A ground-state bootstrap for a spin-½ chain with XZ, ZX, YY and X terms

Each site n ∈ ℤ has a spin ½, with Pauli matrices Xₙ, Yₙ, Zₙ, and

H = Σₙ [XₙZₙ₊₁ + ZₙXₙ₊₁ − 2 YₙYₙ₊₁ + Xₙ].

Without a trial state, bound ⟨ZₙXₙ₊₁⟩ and the energy per site, e, in every translation-invariant ground state.

Bounds are rounded outwards (lower ones down, upper ones up). Widths and percentages come from the printed bounds.

A ground state is stationary and no local operator A can lower its energy, so ⟨[H, A]⟩ = 0 and ⟨A†[H, A]⟩ ≥ 0. Here

[H, Xₙ] = 2i(Xₙ₋₁Yₙ + 2Yₙ₋₁Zₙ + YₙXₙ₊₁ + 2ZₙYₙ₊₁),
[H, Yₙ] = 2i(Zₙ − Xₙ₋₁Xₙ + Zₙ₋₁Zₙ − XₙXₙ₊₁ + ZₙZₙ₊₁),
[H, Zₙ] = 2i(−Yₙ − 2Yₙ₋₁Xₙ − Zₙ₋₁Yₙ − 2XₙYₙ₊₁ − YₙZₙ₊₁).

A semidefinite program over locally translation-invariant density matrices on three spins gives only ⟨ZₙXₙ₊₁⟩ ≥ −0.708. Each line adds one equation, or the real part of one inequality, rescaled and with its strings translated to the origin. It was picked for its gain and brevity, from up to 12 violated ones tried at that step. Its value at the previous optimum and the program's new bound follow.
- A = 2Z₁ − X₂ + 2iX₁Y₂: ⟨8X₁ + 25X₁Z₂ − 40Y₁Y₂ − 7Z₁X₂ + 4X₁X₃ + 16Y₁Y₃⟩ ≤ −20 (was 4.95), and still ⟨ZₙXₙ₊₁⟩ ≥ −0.708.
- A = Y₁X₂: ⟨X₁ − 2Z₁ − Z₁X₂ + X₁X₂X₃ − Y₁Y₂X₃ − 2Y₁Z₂Y₃ − Z₁Z₂X₃⟩ = 0 (was 0.67), and now ⟨ZₙXₙ₊₁⟩ ≥ −0.707.
- A = X₁Y₂: ⟨X₁ − 2Z₁ − X₁Z₂ + X₁X₂X₃ − X₁Y₂Y₃ − X₁Z₂Z₃ − 2Y₁Z₂Y₃⟩ = 0 (was −0.59), and now ⟨ZₙXₙ₊₁⟩ ≥ −0.700.
- A = Z₁Y₂: ⟨2X₁ − Z₁ + Y₁Y₂ − Z₁Z₂ + 2Y₁X₂Y₃ + Z₁X₂X₃ + Z₁Y₂Y₃ − Z₁Z₂Z₃⟩ = 0 (was 0.57), and now ⟨ZₙXₙ₊₁⟩ ≥ −0.697.

Starting afresh from ⟨ZₙXₙ₊₁⟩ ≤ 0.708:
- A = X₁ − 2Z₂ − 2iY₁X₂: ⟨8X₁ − 7X₁Z₂ − 40Y₁Y₂ + 25Z₁X₂ + 4X₁X₃ + 16Y₁Y₃⟩ ≤ −20 (was 17.68), and now ⟨ZₙXₙ₊₁⟩ ≤ 0.269.
- A = Y₁ + Y₂ + iX₁X₂: ⟨X₁ + 4X₁Z₂ + 4Z₁X₂ + 2X₁X₃⟩ ≤ −2 (was 1.75), and now ⟨ZₙXₙ₊₁⟩ ≤ 0.021.
- A = X₁Z₂ − 2Y₁Y₂ + Z₁X₂: ⟨5X₁ − 4Z₁ + 5X₁Z₂ − 4Y₁Y₂ + 5Z₁X₂ − 4X₁X₃ − 4Y₁Y₃ − 4Z₁Z₃⟩ ≤ 0 (was 3.12), and now ⟨ZₙXₙ₊₁⟩ ≤ 0.018.
- A = 2Y₁ − iZ₁ + iX₁X₂: ⟨6X₁ + 10Z₁ + 11X₁Z₂ − 4Y₁Y₂ + 12Z₁X₂ + 4X₁X₃ + X₁X₂X₃ − Y₁Y₂X₃ − 2Y₁Z₂Y₃ + Z₁Z₂X₃⟩ ≤ −8 (was −6.30), and now ⟨ZₙXₙ₊₁⟩ ≤ 0.015.

Starting afresh from e ≤ 2.219:
- A = 2Z₁ + Z₂ + 2iX₁Y₂: ⟨13X₁ + 8X₁X₂ + 17X₁Z₂ − 36Y₁Y₂ + Z₁X₂ + 8Z₁Z₂ + 4X₁Z₃ + 16Y₁Y₃⟩ ≤ −16 (was 56.87), and now e ≤ 0.331.
- A = Y₁ + iX₁X₂ − iZ₁Z₂: ⟨3X₁ + 2Z₁ + 8X₁Z₂ − 4Y₁Y₂ + 8Z₁X₂ + 2X₁X₃ − 8Y₁Y₃ + 2Z₁Z₃⟩ ≤ −4 (was 12.36), and now e ≤ −0.540.
- A = 2X₁ − iY₁X₂ − 2iZ₁Y₂: ⟨9X₁ − 4Z₁ − 7X₁Z₂ − 40Y₁Y₂ + 27Z₁X₂ + 16Y₁Y₃ − 4Z₁Z₃⟩ ≤ −20 (was 6.27), and now e ≤ −0.824.

The state may be averaged over complex conjugation and over the Pauli strings that commute with H, which settles many equations. With the remaining ones that fit the window (for single strings A within it), and the inequalities of all A on k adjacent spins, the bounds are as follows. Widths are those of e, relative to the estimate |e| ≈ 2.75538 from the trial state below.

spins | k | equations | ⟨ZₙXₙ₊₁⟩ | e | width / |e| | time
3 | 2 | 5 | −0.694 to −0.241 | −2.937 to −1.642 | 47% | 0.08 s
4 | 3 | 22 | −0.589 to −0.432 | −2.905 to −2.454 | 16% | 0.7 s
5 | 3 | 92 | −0.577 to −0.482 | −2.8060 to −2.639 | 6.1% | 2 s
6 | 3 | 376 | −0.570 to −0.492 | −2.794 to −2.669 | 4.5% | 30 s

A matrix-product state of bond dimension 32 has ⟨ZₙXₙ₊₁⟩ = −0.5487 and proves e ≤ −2.75538. On five spins:

conditions | ⟨ZₙXₙ₊₁⟩
equations only | −0.581 to 0.504
equations, k = 1 | −0.581 to 0.150
equations, k = 2 | −0.581 to −0.272
equations, k = 3 | −0.577 to −0.482
e ≤ −2.75538 only | −0.610 to −0.414
equations, k = 3, e ≤ −2.75538 | −0.562 to −0.491

The interval from commutators, of width 0.095, is 2.1 times narrower than the one from the trial energy, of width 0.196. On five spins positivity alone gives e ≥ −2.8077, and commutators raise that to −2.8060, closing about 3% of its gap to −2.75538. Without a trial state, the best bounds are −0.570 ≤ ⟨ZₙXₙ₊₁⟩ ≤ −0.492 and −2.794 ≤ e ≤ −2.669. They come from the first table's row for six spins. The programs' certificates are not printed.